A rank-one comparison for the transverse-field Ising model on a hexagon

Each site has a spin ½ with Pauli matrices X, Y, Z, and a string is a product of these. Enclose the lowest eigenvalue E₀ of
  (a) H = Z₁Z₂ + Z₁Z₆ + Z₂Z₃ + Z₃Z₄ + Z₄Z₅ + Z₅Z₆ − 3X₁ − 3X₂ − 3X₃ − 3X₄ − 3X₅ − 3X₆
  (b) H = −Z₁Z₂ − Z₁Z₆ − 2Z₂Z₃ − Z₃Z₄ − 2Z₄Z₅ − Z₅Z₆ − 3X₁ − 3X₂ − 4X₃ − 4X₄ − 3X₅ − 3X₆
  (c) H = −2Z₁Z₂ − 2Z₁Z₆ − 2Z₂Z₃ − 2Z₃Z₄ − 2Z₄Z₅ − 2Z₅Z₆ − 5X₁ − 5X₂ − 5X₃ − 5X₄ − 5X₅ − 5X₆

Bounds, including intermediate ones, are rounded outwards (lower ones down, upper ones up). Percentages come from the rounded numbers as printed.

(a) Write H = T + V, with T the field. Flipping all spins changes neither. In the Z basis and in binary order from all up, with the first spin kept up, V = 6, 2, 2, 2, 2, −2, 2, 2, 2, −2, −2, −2, 2, −2, 2, 2, 2, −2, −2, −2, −2, −6, −2, −2, 2, −2, −2, −2, 2, −2, 2, 2. Adding the two minima gives E₀ ≥ −18 − 6 = −24.

By Perron–Frobenius the ground state is even under that flip, and an even excitation of T's ground state φ reverses at least two X's. In the even sector, T's lowest level is −18 and its next is Δ = 2(3 + 3) = 12 higher, so there T ≥ −6 − 12|φ⟩⟨φ|. With D = V + 12.52, this gives H + 18.52 ≥ D − Δ|φ⟩⟨φ|. As D is positive, the right side is nonnegative just when ⟨φ|D⁻¹|φ⟩ ≤ 1/Δ, and φ weights all configurations equally. Counting equal values of V together, 32⟨φ|D⁻¹|φ⟩ is
  1/6.52 + 15/10.52 + 15/14.52 + 1/18.52 ≤ 2.6663 ≤ 32/12,
which proves E₀ ≥ −18.52.

For an upper bound, take these blocks side by side (unnormalized, with Z = 1 on ↑):
  4|↑↑↑⟩ + 5|↑↑↓⟩ + 6|↑↓↑⟩ + 5|↑↓↓⟩ + 5|↓↑↑⟩ + 6|↓↑↓⟩ + 5|↓↓↑⟩ + 4|↓↓↓⟩ on sites 1, 2 and 3, with ⟨X₁⟩ = ⟨X₃⟩ = 50/51, ⟨Z₁⟩ = ⟨Z₃⟩ = 0, ⟨X₂⟩ = 49/51, ⟨Z₁Z₂⟩ = ⟨Z₂Z₃⟩ = −10/51
  4|↑↑↑⟩ + 5|↑↑↓⟩ + 6|↑↓↑⟩ + 5|↑↓↓⟩ + 5|↓↑↑⟩ + 6|↓↑↓⟩ + 5|↓↓↑⟩ + 4|↓↓↓⟩ on sites 4, 5 and 6, with ⟨X₄⟩ = ⟨X₆⟩ = 50/51, ⟨Z₄⟩ = ⟨Z₆⟩ = 0, ⟨X₅⟩ = 49/51, ⟨Z₄Z₅⟩ = ⟨Z₅Z₆⟩ = −10/51
A term's mean is the product of its parts' means in the blocks. This gives ⟨H⟩ = −10/51 − 10/51 − 10/51 − 10/51 − 3·(50/51) − 3·(49/51) − 3·(50/51) − 3·(50/51) − 3·(49/51) − 3·(50/51) = −934/51 ≤ −18.3137.

Hence −18.52 ≤ E₀ ≤ −18.3137, a gap of 66% of the trial energy's depth below the lowest level of the field alone (at −18). Numerically (uncertified) E₀ ≈ −18.5045, so the upper bound has 92% of the slack.

(b) Now V = −8, −4, −2, −2, −2, 2, −4, −4, −2, 2, 4, 4, 0, 4, −2, −2, −2, 2, 4, 4, 4, 8, 2, 2, −4, 0, 2, 2, −2, 2, −4, −4. Adding the two minima gives E₀ ≥ −20 − 8 = −28.

In the even sector, T's lowest level is −20 and its next is Δ = 2(3 + 3) = 12 higher, so there T ≥ −8 − 12|φ⟩⟨φ|. With D = V + 13.07, this gives H + 21.07 ≥ D − Δ|φ⟩⟨φ|. Then 32⟨φ|D⁻¹|φ⟩ is
  1/5.07 + 6/9.07 + 8/11.07 + 2/13.07 + 8/15.07 + 6/17.07 + 1/21.07 ≤ 2.6643 ≤ 32/12,
which proves E₀ ≥ −21.07.

For an upper bound, take these blocks side by side:
  5|↑↑⟩ + 4|↑↓⟩ + 4|↓↑⟩ + 5|↓↓⟩ on sites 1 and 6, with ⟨X₁⟩ = ⟨X₆⟩ = 40/41, ⟨Z₁⟩ = ⟨Z₆⟩ = 0, ⟨Z₁Z₆⟩ = 9/41
  4|↑↑⟩ + 3|↑↓⟩ + 3|↓↑⟩ + 4|↓↓⟩ on sites 2 and 3, with ⟨X₂⟩ = ⟨X₃⟩ = 24/25, ⟨Z₂⟩ = ⟨Z₃⟩ = 0, ⟨Z₂Z₃⟩ = 7/25
  4|↑↑⟩ + 3|↑↓⟩ + 3|↓↑⟩ + 4|↓↓⟩ on sites 4 and 5, with ⟨X₄⟩ = ⟨X₅⟩ = 24/25, ⟨Z₄⟩ = ⟨Z₅⟩ = 0, ⟨Z₄Z₅⟩ = 7/25
This gives ⟨H⟩ = −9/41 − 2·(7/25) − 2·(7/25) − 3·(40/41) − 3·(24/25) − 4·(24/25) − 4·(24/25) − 3·(24/25) − 3·(40/41) ≤ −20.6331.

Hence −21.07 ≤ E₀ ≤ −20.6331, a gap of 69% of the trial energy's depth below the lowest level of the field alone (at −20). Numerically E₀ ≈ −20.8872, so the upper bound has 58% of the slack.

(c) Now V = −12, −4, −4, −4, −4, 4, −4, −4, −4, 4, 4, 4, −4, 4, −4, −4, −4, 4, 4, 4, 4, 12, 4, 4, −4, 4, 4, 4, −4, 4, −4, −4. Adding the two minima gives E₀ ≥ −30 − 12 = −42.

In the even sector, T's lowest level is −30 and its next is Δ = 2(5 + 5) = 20 higher, so there T ≥ −10 − 20|φ⟩⟨φ|. With D = V + 21.28, this gives H + 31.28 ≥ D − Δ|φ⟩⟨φ|. Then 32⟨φ|D⁻¹|φ⟩ is
  1/9.28 + 15/17.28 + 15/25.28 + 1/33.28 ≤ 1.5993 ≤ 32/20,
which proves E₀ ≥ −31.28.

For an upper bound, take these blocks side by side:
  6|↑↑↑⟩ + 5|↑↑↓⟩ + 4|↑↓↑⟩ + 5|↑↓↓⟩ + 5|↓↑↑⟩ + 4|↓↑↓⟩ + 5|↓↓↑⟩ + 6|↓↓↓⟩ on sites 1, 2 and 3, with ⟨X₁⟩ = ⟨X₃⟩ = 50/51, ⟨Z₁⟩ = ⟨Z₃⟩ = 0, ⟨X₂⟩ = 49/51, ⟨Z₁Z₂⟩ = ⟨Z₂Z₃⟩ = 10/51
  6|↑↑↑⟩ + 5|↑↑↓⟩ + 4|↑↓↑⟩ + 5|↑↓↓⟩ + 5|↓↑↑⟩ + 4|↓↑↓⟩ + 5|↓↓↑⟩ + 6|↓↓↓⟩ on sites 4, 5 and 6, with ⟨X₄⟩ = ⟨X₆⟩ = 50/51, ⟨Z₄⟩ = ⟨Z₆⟩ = 0, ⟨X₅⟩ = 49/51, ⟨Z₄Z₅⟩ = ⟨Z₅Z₆⟩ = 10/51
This gives ⟨H⟩ = −2·(10/51) − 2·(10/51) − 2·(10/51) − 2·(10/51) − 5·(50/51) − 5·(49/51) − 5·(50/51) − 5·(50/51) − 5·(49/51) − 5·(50/51) = −1570/51 ≤ −30.7843.

Hence −31.28 ≤ E₀ ≤ −30.7843, a gap of 63% of the trial energy's depth below the lowest level of the field alone (at −30). Numerically E₀ ≈ −31.2172, so the upper bound has 87% of the slack.